A Jastrow factor for the transverse-field Ising model on a graph of eight sites and eight bonds

Each site has a spin ½ with Pauli matrices X, Y, Z, and a string is a product of these. Enclose the lowest eigenvalue E₀ of
  (a) H = 2Z₁Z₂ + 2Z₂Z₃ + 2Z₃Z₄ + 2Z₃Z₅ + 2Z₄Z₆ + 2Z₅Z₇ + 2Z₆Z₈ + 2Z₇Z₈ − X₁ − X₂ − X₃ − X₄ − X₅ − X₆ − X₇ − X₈
  (b) H = −4Z₁Z₂ − 4Z₂Z₃ − 4Z₃Z₄ − 4Z₃Z₅ − 4Z₄Z₆ − 4Z₅Z₇ − 4Z₆Z₈ − 4Z₇Z₈ − X₁ − X₂ − X₃ − X₄ − X₅ − X₆ − X₇ − X₈

Bounds are rounded outwards (lower ones down, upper ones up). Percentages come from the rounded numbers as printed.

(a) Call a bond broken if its ZZ term is positive, and let ψ be the product of a factor x for each broken bond. No off-diagonal element of H is positive, so the least value of Hψ/ψ is a lower bound (Barta). Flipping a spin multiplies ψ by x for each of its bonds that breaks, and by 1/x for each that heals. Divide the size of each ZZ coupling into shares for its first and second site. Then Hψ/ψ is a sum over sites of a field term, the coefficient of X times those factors, and a bond term, the shares of the broken bonds minus those of the others. Each site can be minimized separately. Take
bond | x | shares of its two sites
1–2 | 1/3 | 5/4, 3/4
2–3 | 3/5 | 3/2, 1/2
3–4 | 3/5 | 3/4, 5/4
3–5 | 3/5 | 3/4, 5/4
4–6 | 2/5 | 3/4, 5/4
5–7 | 2/5 | 3/4, 5/4
6–8 | 1/2 | 5/4, 3/4
7–8 | 1/2 | 1, 1
Each line names a site's bonds, and gives its field term plus its bond term for every pattern, in binary order with 1 for broken (00, 01, 10, 11 for two bonds):
  site 1 (1–2), x = (1/3), shares (5/4): −1/3 − 5/4, −3 + 5/4; least −7/4
  site 2 (1–2, 2–3), x = (1/3, 3/5), shares (3/4, 3/2): −1/5 − 9/4, −5/9 + 3/4, −9/5 − 3/4, −5 + 9/4; least −11/4
  site 3 (2–3, 3–4, 3–5), x = (3/5, 3/5, 3/5), shares (1/2, 3/4, 3/4): −27/125 − 2, −3/5 − 1/2, −3/5 − 1/2, −5/3 + 1, −3/5 − 1, −5/3 + 1/2, −5/3 + 1/2, −125/27 + 2; least −71/27
  sites 4 (3–4, 4–6) and 5 (3–5, 5–7), x = (3/5, 2/5), shares (5/4, 3/4): −6/25 − 2, −3/2 − 1/2, −2/3 + 1/2, −25/6 + 2; least −56/25
  site 6 (4–6, 6–8), x = (2/5, 1/2), shares (5/4, 5/4): −1/5 − 5/2, −4/5, −5/4, −5 + 5/2; least −27/10
  site 7 (5–7, 7–8), x = (2/5, 1/2), shares (5/4, 1): −1/5 − 9/4, −4/5 − 1/4, −5/4 + 1/4, −5 + 9/4; least −11/4
  site 8 (6–8, 7–8), x = (1/2, 1/2), shares (3/4, 1): −1/4 − 7/4, −1 + 1/4, −1 − 1/4, −4 + 7/4; least −9/4
So E₀ ≥ −7/4 − 11/4 − 71/27 − 56/25 − 56/25 − 27/10 − 11/4 − 9/4 ≥ −19.3097.

For an upper bound, take these blocks side by side (unnormalized, with Z = 1 on ↑):
  |↑↑⟩ + 7|↑↓⟩ + |↓↑⟩ + 2|↓↓⟩ on sites 1 and 2, with ⟨X₁⟩ = 6/11, ⟨X₂⟩ = 18/55, ⟨Z₂⟩ = −51/55, ⟨Z₁Z₂⟩ = −9/11
  |↑↑↓⟩ + |↑↓↑⟩ + 7|↑↓↓⟩ + |↓↓↓⟩ on sites 3, 4 and 5, with ⟨X₃⟩ = ⟨X₄⟩ = ⟨X₅⟩ = 7/26, ⟨Z₃⟩ = 25/26, ⟨Z₄⟩ = ⟨Z₅⟩ = −25/26, ⟨Z₃Z₄⟩ = ⟨Z₃Z₅⟩ = −12/13
  |↑↑↑⟩ + 7|↑↑↓⟩ + |↑↓↓⟩ + |↓↑↓⟩ on sites 6, 7 and 8, with ⟨X₆⟩ = ⟨X₇⟩ = ⟨X₈⟩ = 7/26, ⟨Z₆⟩ = ⟨Z₇⟩ = 25/26, ⟨Z₆Z₈⟩ = ⟨Z₇Z₈⟩ = −12/13
A term's mean is the product of its parts' means in the blocks. This gives ⟨H⟩ = 2·(−9/11) + 2·(−51/55)·(25/26) + 2·(−12/13) + 2·(−12/13) + 2·(−25/26)·(25/26) + 2·(−25/26)·(25/26) + 2·(−12/13) + 2·(−12/13) − 6/11 − 18/55 − 7/26 − 7/26 − 7/26 − 7/26 − 7/26 − 7/26 ≤ −16.9905.

Hence −19.3097 ≤ E₀ ≤ −16.9905, a gap of 14% of the trial energy's depth below the spectrum's mean (at 0). Numerically (uncertified) E₀ ≈ −17.0987, so the lower bound has 95% of the slack.

(b) Take
bond | x | shares of its two sites
1–2 | 1/5 | 5/2, 3/2
2–3 | 3/5 | 5/2, 3/2
3–4 | 2/5 | 7/4, 9/4
3–5 | 2/5 | 7/4, 9/4
4–6 | 1/3 | 5/4, 11/4
5–7 | 1/3 | 3/2, 5/2
6–8 | 1/3 | 7/4, 9/4
7–8 | 1/3 | 2, 2
The site terms are
  site 1 (1–2), x = (1/5), shares (5/2): −1/5 − 5/2, −5 + 5/2; least −27/10
  site 2 (1–2, 2–3), x = (1/5, 3/5), shares (3/2, 5/2): −3/25 − 4, −1/3 + 1, −3 − 1, −25/3 + 4; least −13/3
  site 3 (2–3, 3–4, 3–5), x = (3/5, 2/5, 2/5), shares (3/2, 7/4, 7/4): −12/125 − 5, −3/5 − 3/2, −3/5 − 3/2, −15/4 + 2, −4/15 − 2, −5/3 + 3/2, −5/3 + 3/2, −125/12 + 5; least −65/12
  site 4 (3–4, 4–6), x = (2/5, 1/3), shares (9/4, 5/4): −2/15 − 7/2, −6/5 − 1, −5/6 + 1, −15/2 + 7/2; least −4
  site 5 (3–5, 5–7), x = (2/5, 1/3), shares (9/4, 3/2): −2/15 − 15/4, −6/5 − 3/4, −5/6 + 3/4, −15/2 + 15/4; least −233/60
  site 6 (4–6, 6–8), x = (1/3, 1/3), shares (11/4, 7/4): −1/9 − 9/2, −1 − 1, −1 + 1, −9 + 9/2; least −83/18
  site 7 (5–7, 7–8), x = (1/3, 1/3), shares (5/2, 2): −1/9 − 9/2, −1 − 1/2, −1 + 1/2, −9 + 9/2; least −83/18
  site 8 (6–8, 7–8), x = (1/3, 1/3), shares (9/4, 2): −1/9 − 17/4, −1 − 1/4, −1 + 1/4, −9 + 17/4; least −19/4
So E₀ ≥ −27/10 − 13/3 − 65/12 − 4 − 233/60 − 83/18 − 83/18 − 19/4 = −1235/36 ≥ −34.3056.

For an upper bound, take these blocks side by side:
  6|↑↑↑⟩ + |↓↑↑⟩ on sites 1, 2 and 3, with ⟨X₁⟩ = 12/37, ⟨X₂⟩ = ⟨X₃⟩ = 0, ⟨Z₃⟩ = ⟨Z₂Z₃⟩ = 1, ⟨Z₁Z₂⟩ = 35/37
  |↑↑↑⟩ on sites 4, 6 and 8, with ⟨X₄⟩ = ⟨X₆⟩ = ⟨X₈⟩ = 0, ⟨Z₄⟩ = ⟨Z₈⟩ = ⟨Z₄Z₆⟩ = ⟨Z₆Z₈⟩ = 1
  |↑↑⟩ on sites 5 and 7, with ⟨X₅⟩ = ⟨X₇⟩ = 0, ⟨Z₅⟩ = ⟨Z₇⟩ = ⟨Z₅Z₇⟩ = 1
This gives ⟨H⟩ = −4·(35/37) − 4 − 4 − 4 − 4 − 4 − 4 − 4 − 12/37 = −1188/37 ≤ −32.1081.

Hence −34.3056 ≤ E₀ ≤ −32.1081, a gap of 6.8% of the trial energy's depth below the spectrum's mean (at 0). Numerically E₀ ≈ −32.5436, so the lower bound has 80% of the slack.